Handy–Bessis bounds for the well 0.1x⁶ + 0.1x²

A particle on the whole line has H = p² + V, with V = 0.1x⁶ + 0.1x² and ħ = 2m = 1. Bound the lowest level, E₀.

Bounds, including derived ones, are rounded outwards (lower ones down, upper ones up). Widths come from the printed numbers.

The lowest state has no node, so μₜ = ∫xᵗψ dx are the moments of a positive measure. For a test function h, (H − E)h = R with
  R = −h″ + (0.1x⁶ + 0.1x² − E)h.
At E = E₀, ∫Rψ dx = 0. Taking h = xᵗ for even t gives
  0.1μₜ₊₆ + 0.1μₜ₊₂ − Eμₜ − t(t − 1)μₜ₋₂ = 0
With μ₀ = 1, in terms of E, μ₂ and μ₄,
  μ₆ = 10E − μ₂
  μ₈ = 20 + 10Eμ₂ − μ₄
  μ₁₀ = −10E + 121μ₂ + 10Eμ₄
  μ₁₂ = −20 + 100E² − 20Eμ₂ + 301μ₄
  μ₁₄ = 5810E − 681μ₂ + 100E²μ₂ − 20Eμ₄

Their Hankel matrix must be positive. For instance,
  μ₂μ₆ − μ₄² = 10Eμ₂ − μ₂² − μ₄² ≥ 0
  μ₄μ₈ − μ₆² = −100E² + 20Eμ₂ + 20μ₄ − μ₂² + 10Eμ₂μ₄ − μ₄² ≥ 0
Where that fails, some h has R > 0, which the integral above forbids at E₀. At E = 0.6,
  h = x⁴ − 11x² + 34
  h″ = 12x² − 22
  R = 0.1x¹⁰ − 1.1x⁸ + 3.5x⁶ − 1.7x⁴ − 2x² + 1.6
R is positive, with minimum 0.29 at x ≈ ±0.899. As h > 0 too, the local energy E + R/h exceeds E, and E₀ > 0.6 (Barta).
At E = 0.83,
  h = x⁶ − 25x⁴ + 210x² − 520
  h″ = 30x⁴ − 300x² + 420
  R = 0.1x¹² − 2.5x¹⁰ + 21.1x⁸ − 55.33x⁶ + 11.75x⁴ + 73.7x² + 11.6
R is positive, with minimum 8.2 at x ≈ ±1.62. Here h changes sign at x ≈ ±2.07. Kept only where h < 0, so that hR < 0, the test function is a trial state of energy below E, so E₀ < 0.83.
The table has the best bounds found as more moments are used, each with an exactly checked h. Diagonalization guides the search for E. The interval's width is relative to the first excitation energy, E₁ − E₀ ≈ 1.87.

moments up to | largest parity block | E₀ | width | seconds
x⁶ | 2 | ≥ −0.01 | — | 0.02
x⁸ | 3 | ≥ −0.01 | — | 0.02
x¹⁰ | 3 | ≥ 0.62 | — | 0.03
x¹² | 4 | [0.63, 0.80] | 0.091 | 0.03
x¹⁴ | 4 | [0.63, 0.716] | 0.046 | 0.03
x¹⁶ | 5 | [0.679, 0.716] | 0.020 | 0.04
x²⁰ | 6 | [0.689, 0.6986] | 0.0051 | 0.05
x²⁴ | 7 | [0.69721, 0.6983] | 5.8×10⁻⁴ | 0.06
x²⁸ | 8 | [0.69745, 0.697560] | 5.9×10⁻⁵ | 0.07
x³² | 9 | [0.697494, 0.6975134] | 1.0×10⁻⁵ | 0.08
x⁴⁰ | 11 | [0.69751076, 0.69751107] | 1.7×10⁻⁷ | 0.1

Any positive factor may multiply both the measure and the test function, which changes the recursion. With moments up to x¹², and factors scaled to the diagonalized state's size:

factor | E₀ | width
exp(−0.2x²) | [0.670, 0.86] | 0.10
exp(−0.5x²) | [0.60, 0.739] | 0.074
exp(−x²) | [0.664, 0.81] | 0.078
exp(−0.07x⁴) | [0.54, 0.76] | 0.12
exp(−0.2x⁴) | ≤ 0.88 | —
exp(−0.4x⁴) | ≤ 1.04 | —

With the factor exp(−0.5x²),
  R = −h″ + 2xh′ + (0.1x⁶ − 0.9x² + 1 − E)h
  0.1μₜ₊₆ − 0.9μₜ₊₂ + [(2t + 1) − E]μₜ − t(t − 1)μₜ₋₂ = 0
At E = 0.688,
  h = x⁸ − 8x⁶ − 8x⁴ + 80x² + 522
  h′ = 8x⁷ − 48x⁵ − 32x³ + 160x
  h″ = 56x⁶ − 240x⁴ − 96x² + 160
  R = 0.1x¹⁴ − 0.8x¹² − 1.7x¹⁰ + 31.512x⁸ − 95.096x⁶ + 101.504x⁴ − 28.84x² + 2.864
R is positive, with minimum 0.44 at x ≈ ±0.433. Also h > 0, so E₀ > 0.688.
At E = 0.76,
  h = x⁶ + 10x⁴ − 34x² − 225
  h′ = 6x⁵ + 40x³ − 68x
  h″ = 30x⁴ + 120x² − 68
  R = 0.1x¹² + x¹⁰ − 4.3x⁸ − 19.26x⁶ + 83x⁴ − 61.66x² + 14
R is positive, with minimum 1.1 at x ≈ ±0.671. Here h changes sign at x ≈ ±2.27, so E₀ < 0.76.

moments up to | E₀ with this factor | width | seconds
x⁶ | ≥ −0.05 | — | 0.02
x⁸ | [0.55, 1.28] | 0.39 | 0.02
x¹⁰ | [0.55, 0.77] | 0.12 | 0.02
x¹² | [0.60, 0.739] | 0.074 | 0.02
x¹⁴ | [0.690, 0.739] | 0.026 | 0.02
x¹⁶ | [0.692, 0.708] | 0.0086 | 0.03
x²⁰ | [0.6966, 0.6982] | 8.6×10⁻⁴ | 0.04
x²⁴ | [0.69738, 0.69757] | 1.0×10⁻⁴ | 0.04
x²⁸ | [0.6975075, 0.697536] | 1.5×10⁻⁵ | 0.05
x³² | [0.6975077, 0.69751141] | 2.0×10⁻⁶ | 0.05
x⁴⁰ | [0.69751091, 0.69751096] | 2.7×10⁻⁸ | 0.09

Perturbation theory about the oscillator x², whose lowest state is exp(−0.5x²), multiplies that state by 1 + h₁ + h₂ + …, with
  h₁ = (63x² − 15x⁴ − 4x⁶)/480
  h₂ = (139590x² + 53145x⁴ + 4470x⁶ + 2025x⁸ + 888x¹⁰ + 80x¹²)/2304000
Its partial sums, of the terms as rounded, compare with the best bounds on E₀ as follows.

order | energy term | sum | (sum − nearer bound)/(E₁ − E₀)
0 and 1 | 0.7375 | 0.7375 | 0.021
2 | −1551/12800 ≈ −0.1212 | 0.6163 | −0.043
3 | ≈ 0.5897 | 1.2060 | 0.27
4 | ≈ −5.6757 | −4.4697 | −2.8
5 | ≈ 84.3887 | 79.9190 | 42

Let E* be the lowest level for odd states. With test functions x exp(−0.5x²) h,
  R = −h″ + (2x − 2x⁻¹)h′ + (0.1x⁶ − 0.9x² + 3 − E)h
  0.1μₜ₊₆ − 0.9μₜ₊₂ + [(2t + 3) − E]μₜ − t(t + 1)μₜ₋₂ = 0
  μ₆ = −30 + 10E + 9μ₂
  μ₈ = 60 − 70μ₂ + 10Eμ₂ + 9μ₄
  μ₁₀ = −270 + 90E + 281μ₂ − 110μ₄ + 10Eμ₄
At E = 2.53,
  h = x⁸ − 6x⁶ − 20x⁴ + 54x² + 710
  h′ = 8x⁷ − 36x⁵ − 80x³ + 108x
  h″ = 56x⁶ − 180x⁴ − 240x² + 108
  R = 0.1x¹⁴ − 0.6x¹² − 2.9x¹⁰ + 27.27x⁸ − 57.82x⁶ + 34x⁴ + 2.38x² + 9.7
R is positive, with minimum 4.1 at x ≈ ±1.32. Also h > 0, so E* > 2.53.
At E = 2.59,
  h = x¹⁰ − 20x⁸ + 96x⁶ + 200x⁴ − 550x² − 7900
  h′ = 10x⁹ − 160x⁷ + 576x⁵ + 800x³ − 1100x
  h″ = 90x⁸ − 1120x⁶ + 2880x⁴ + 2400x² − 1100
  R = 0.1x¹⁶ − 2x¹⁴ + 8.7x¹² + 58.41x¹⁰ − 579.6x⁸ + 1661.36x⁶ − 1855x⁴ + 684.5x² + 61
R is positive, with minimum 37 at x ≈ ±1.02. Here h changes sign at x ≈ ±2.70, so E* < 2.59.
Moments up to x⁴⁰ put E* in [2.56613868, 2.56613882], and E* − E₀ in [1.86862772, 1.86862791].